Beyond T2 with three-electron density matrices: H₂SiPH₂⁺ with its H1–Si–P–H3 dihedral at 0°, (6e, 6o)

The model geometry is Cs, with these bond lengths in Å: Si–P 2.16; Si–H1, Si–H2 1.48; P–H3, P–H4 1.42. Angles: H1–Si–P 120°, H3–P–Si 101°. Dihedrals: H1–Si–P–H3 46°, H2–Si–P–H3 −151°. From there the two halves turn rigidly about Si–P, until the dihedral H1–Si–P–H3 is 0°. H is the Coulomb Hamiltonian of 6 electrons in the 6 natural orbitals of a singlet CASSCF/cc-pVDZ solution, with 13 inner orbitals kept full. This finite model is defined by its integrals in double precision, and its lower bounds say nothing about the continuum.

Orbitals (main atomic weights; outer means beyond the valence shells):
1: σ(Si–P, P–H4); P 3p 39%, Si 3p 19%, P 3s 14%
2: σ(P–H3); P 3p 48%, H3 1s 41%
3: on P; P 3p 63%, P 3s 16%
4: σ*(Si–P); Si 3p 38%, P 3p 24%, non-valence 22%
5: σ*(P–H3); H3 1s 47%, P 3p 38%
6: partly outer

The determinant Φ with occupations |222000⟩ lies at −631.6873 hartree. E is H's lowest singlet eigenvalue, in millihartree (mEh) from there, and −E will be called the correlation energy. How much of the gap that the two-electron conditions leave do the four three-electron conditions close, and which of them matter?

Energy bounds are rounded outwards (lower ones down, upper ones up). The gaps and percentages that follow come from the printed numbers.

⟨H⟩ is linear in the one- and two-electron density matrices (the moments), so its minimum under conditions that every state obeys is a lower bound, here certified in interval arithmetic. The minimizing moments are called the optimum. With annihilators a, occupations n = a†a and their total N, ⟨B†B⟩ ≥ 0 for any linear combination B of monomials aa (D), a†a† (Q) or a†a (G). For aaa (T1) or a†aa (T2), the three-electron terms cancel in ⟨B†B + BB†⟩ ≥ 0. The moments are spin-invariant, and obey the sum rules ⟨X(N − 6)⟩ = ⟨XS_z⟩ = 0 for X = 1 or a†a.

Full CI (175 singlet functions) gives a state Ψ with the leading weights |222000⟩ 0.955, |220200⟩ 0.018, |202020⟩ 0.0070, |121101⟩ 0.0040, |211101⟩ 0.0029, |220002⟩ 0.0028. Ψ proves E ≤ −48.7788 and is numerically exact, so a lower bound's gap to that is its own slack. With two-electron moments alone:
conditions | E ≥ | gap | gap over −E | seconds
DQG | −53.43 | 4.6512 | 9.5% | 0.1
DQG+T1 | −49.574 | 0.7952 | 1.6% | 0.3
DQG+T1+T2 | −48.8378 | 0.0590 | 0.12% | 1.5

T1 and T2 each ask only that a sum of two squares be positive. With three-electron moments as further unknowns, each square can be held positive alone: ⟨B†B⟩ ≥ 0 for B of type aaa (D3) and a†a†a† (Q3), which add up to T1, and a†aa (E3) and a†a†a (F3), which add up to T2. The sum rules, now also with X = a†a†aa, tie the 20 electron triples to the 15 pairs. The unknowns grow from 372 to 3,067, and the new conditions are matrices of these sizes.
operators | size
D3, Q3, spin 1/2 | 70
D3, Q3, spin 3/2 | 20
E3, F3, spin 1/2 | 216
E3, F3, spin 3/2 | 90

Each line below adds some of them to DQG+T1+T2. An eigenvalue is the least value of a condition's mean square over B with coefficients of norm 1, and the last column has those below −10⁻⁵ of the conditions left out, at the optimum found. That optimum is uncertified. Its three-electron moments do not enter ⟨H⟩ and need not be unique, so one violated inequality can sometimes be mended at no cost, even where the whole condition cannot.
added | E ≥ | gap over −E | share of the DQG+T1+T2 gap closed | seconds | eigenvalues
D3 and Q3 | −48.8377 | 0.12% | 0.2% | 27 | E3 −0.00075, F3 −0.00086
E3 | −48.7902 | 0.023% | 81% | 28 | Q3 −0.00010, F3 −0.00015
F3 | −48.7885 | 0.020% | 84% | 25 | D3 −0.00010, E3 −0.00016
E3 and F3 | −48.7802 | 0.0029% | 98% | 30 | –
all four | −48.7801 | 0.0027% | 98% | 31 | –

With D3 and Q3, the optimum violates F3, for example on orbitals 1 [σ(Si–P, P–H4)], 2 [σ(P–H3)] and 5 [σ*(P–H3)]. Take B₁ = a†₁↑a†₅↑a₂↓ and B₂ = a†₁↑a†₂↑a₅↓.
rounded mean of | Ψ | optimum
B₁†B₁ = (1−n₁↑)n₂↓(1−n₅↑) = n₂↓ − n₁↑n₂↓ − n₂↓n₅↑ + n₁↑n₂↓n₅↑ | 0.004129 | 0.004154
B₂†B₂ = (1−n₁↑)(1−n₂↑)n₅↓ | 0.000066 | 0.000046
B₁†B₂ = −(1−n₁↑)a†₂↑a†₂↓a₅↓a₅↑ | 0.000472 | 0.000464
In the last column the cross term's size exceeds the Cauchy–Schwarz limit √(0.004154×0.000046) = 0.000437. For B = B₁ − 8B₂, ⟨B†B⟩ = 0.004154 + 64×0.000046 − 16×0.000464 = −0.000326, against 0.000801 in Ψ. T2 lets this pass, because the optimum's ⟨BB†⟩ is about 61, which makes up for it. Imposing this 2×2 block alone gains next to nothing.

The optima can be compared with Ψ. In this selection, n with no arrow counts both spins, and S is an orbital's spin.
rounded mean of | Ψ | all four | DQG+T1+T2 | DQG
n₁ | 1.988 | 1.988 | 1.988 | 1.983
n₂ | 1.975 | 1.975 | 1.975 | 1.973
n₃ | 1.946 | 1.946 | 1.946 | 1.943
n₄ | 0.049 | 0.049 | 0.049 | 0.054
n₅ | 0.022 | 0.022 | 0.022 | 0.025
n₆ | 0.019 | 0.019 | 0.019 | 0.022
a†₄↑a†₄↓a₃↓a₃↑ | −0.134 | −0.134 | −0.134 | −0.141
a†₅↑a†₅↓a₂↓a₂↑ | −0.085 | −0.085 | −0.085 | −0.085
a†₆↑a†₆↓a₃↓a₃↑ | −0.053 | −0.053 | −0.052 | −0.049
S₃·S₄ | −0.005 | −0.005 | −0.005 | −0.005

So −48.7801 ≤ E ≤ −48.7788. The three-electron conditions divide the gap by about 0.0590/0.0013 = 45, for 21 times the run time.